Quantum bond vibrations in a C₁₅H₁₁ skeleton with one five-membered ring, one seven-membered ring and one eight-membered ring

In a Su–Schrieffer–Heeger model without Coulomb terms, 15 π electrons in all, each of spin ½, move on 15 carbon atoms, bonded along 1–2–3–4–5–6–7–8–1, 4–15–14–13–12–11–5, 6–9–10–11. The one-electron matrix h has −t on each of the 17 bonds, and each t is the coordinate of its own untruncated oscillator, with the potential (t − 1)²/κ and the quantum ω. In units of an unstrained bond's hopping, κ = 0.8 and ω = 0.1. Enclose the ground energy E, counted from the free oscillators' zero-point energy.

Bounds are rounded outwards (lower ones down, upper ones up), and both terms of a bond's energy are rounded so as to lower it. The tables' gaps come from the printed numbers.

At t = 1, det(x + h) = x(x³ + x² − 2x − 1)(x³ − x² − 2x + 1)(x⁸ − 12x⁶ + 47x⁴ − 2x³ − 67x² + 6x + 23). The occupied Hückel levels are −2.441, −1.816, −1.802, −1.423, −1.247, −0.806, −0.445, 0, the last singly, which give −19.960. A Lewis structure that doubles 1–8, 3–4, 5–11, 6–7, 9–10, 12–13, 14–15, at t = 1.8, gives E ≤ −7·2.8 = −19.6.

At any geometry the electrons' energy is at least −tr|X|, with X = h − μ, and tr|X| ≤ tr(A + XA⁻¹X)/2 for every matrix A > 0. That is quadratic in the t's, so H lies above a set of softened harmonic oscillators. For μ = 0 and a diagonal A, each atom adds −A/2. A bond gains −ct², with c the mean of 1/A on its two atoms, and its ground energy is −c/(1 − κc) + (ω/2)(√(1 − κc) − 1).
A = 2.3, as in McClelland's bound, gives E ≥ −15·1.15 − 17(0.6667 + 0.0097) = −28.7488. Better, take A = 2.2 on the eleven atoms with two bonds and 2.6 on the four atoms with three bonds:
eight bonds of type 2–2: c = 5/11, 1 − κc = 7/11, energy −0.7143 − 0.0102
six bonds of type 2–3: c = 60/143, 1 − κc = 95/143, energy −0.6316 − 0.0093
three bonds of type 3–3: c = 5/13, 1 − κc = 9/13, energy −0.5556 − 0.0084
So E ≥ −(11·2.2 + 4·2.6)/2 − 8·0.7245 − 6·0.6409 − 3·0.564 = −28.6334.

From above, relaxing the bonds to t = 1 + κp, with p the bond order, moves the levels to −3.51, −2.70, −2.68, −2.10, −1.84, −1.24, −0.67, −0.005, at an elastic cost of 4.777. From the unrounded levels, that determinant gives E ≤ −24.729, and mixing in states with one phonon and one electron–hole pair gives E ≤ −24.800 (50 ms). The tables give upper minus lower bound relative to the upper bound's gain over Hückel, here 4.840. The choice A = |X|, with μ at the Fermi level, makes the inequality exact at one geometry, but here μ lies on the half-filled level, so |X| is singular. The first two rows are worked above, and the last bound is a separate certificate with a full matrix A.
A | E ≥ | gap
a number | −28.7488 | 82%
by number of bonds | −28.6334 | 79%
optimized (30 ms) | −25.252 | 9.3%

The optimized A leaves frequencies of 0.18 to 0.83 times ω. Against the determinant it loses 0.523, 36% of that in the potential's minimum and 64% in zero-point energy, while the phonon admixture gains 0.071. Uncertified:
bonds | relaxed t | mean t in the lower bound
1–2 | 1.49 | 1.48
1–8 | 1.48 | 1.48
2–3 | 1.54 | 1.54
3–4, 6–7 | 1.42 | 1.41
4–5 | 1.37 | 1.37
4–15 | 1.45 | 1.44
5–6 | 1.39 | 1.38
5–11 | 1.41 | 1.40
6–9 | 1.44 | 1.43
7–8 | 1.54 | 1.53
9–10 | 1.58 | 1.58
10–11 | 1.43 | 1.42
11–12 | 1.42 | 1.42
12–13 | 1.58 | 1.57
13–14 | 1.46 | 1.45
14–15 | 1.56 | 1.56

one change | range of relaxed t | E ≥, optimized A | E ≤ | gap
ω = 0.03 | as above | −25.009 | −24.751 | 5.4%
ω = 0.3 | as above | −25.859 | −24.918 | 19%
ω = 0.5 | as above | −26.393 | −25.014 | 27%
ω = 1 | as above | −27.581 | −25.203 | 45%
κ = 0.1 | 1.05 to 1.07 | −20.671 | −20.567 | 17%
κ = 0.2 | 1.09 to 1.14 | −21.336 | −21.174 | 13%
κ = 0.3 | 1.14 to 1.22 | −21.994 | −21.780 | 12%
κ = 1.2 | 1.56 to 1.89 | −27.877 | −27.211 | 9.2%
κ = 1.5 | 1.69 to 2.17 | −29.874 | −29.020 | 9.4%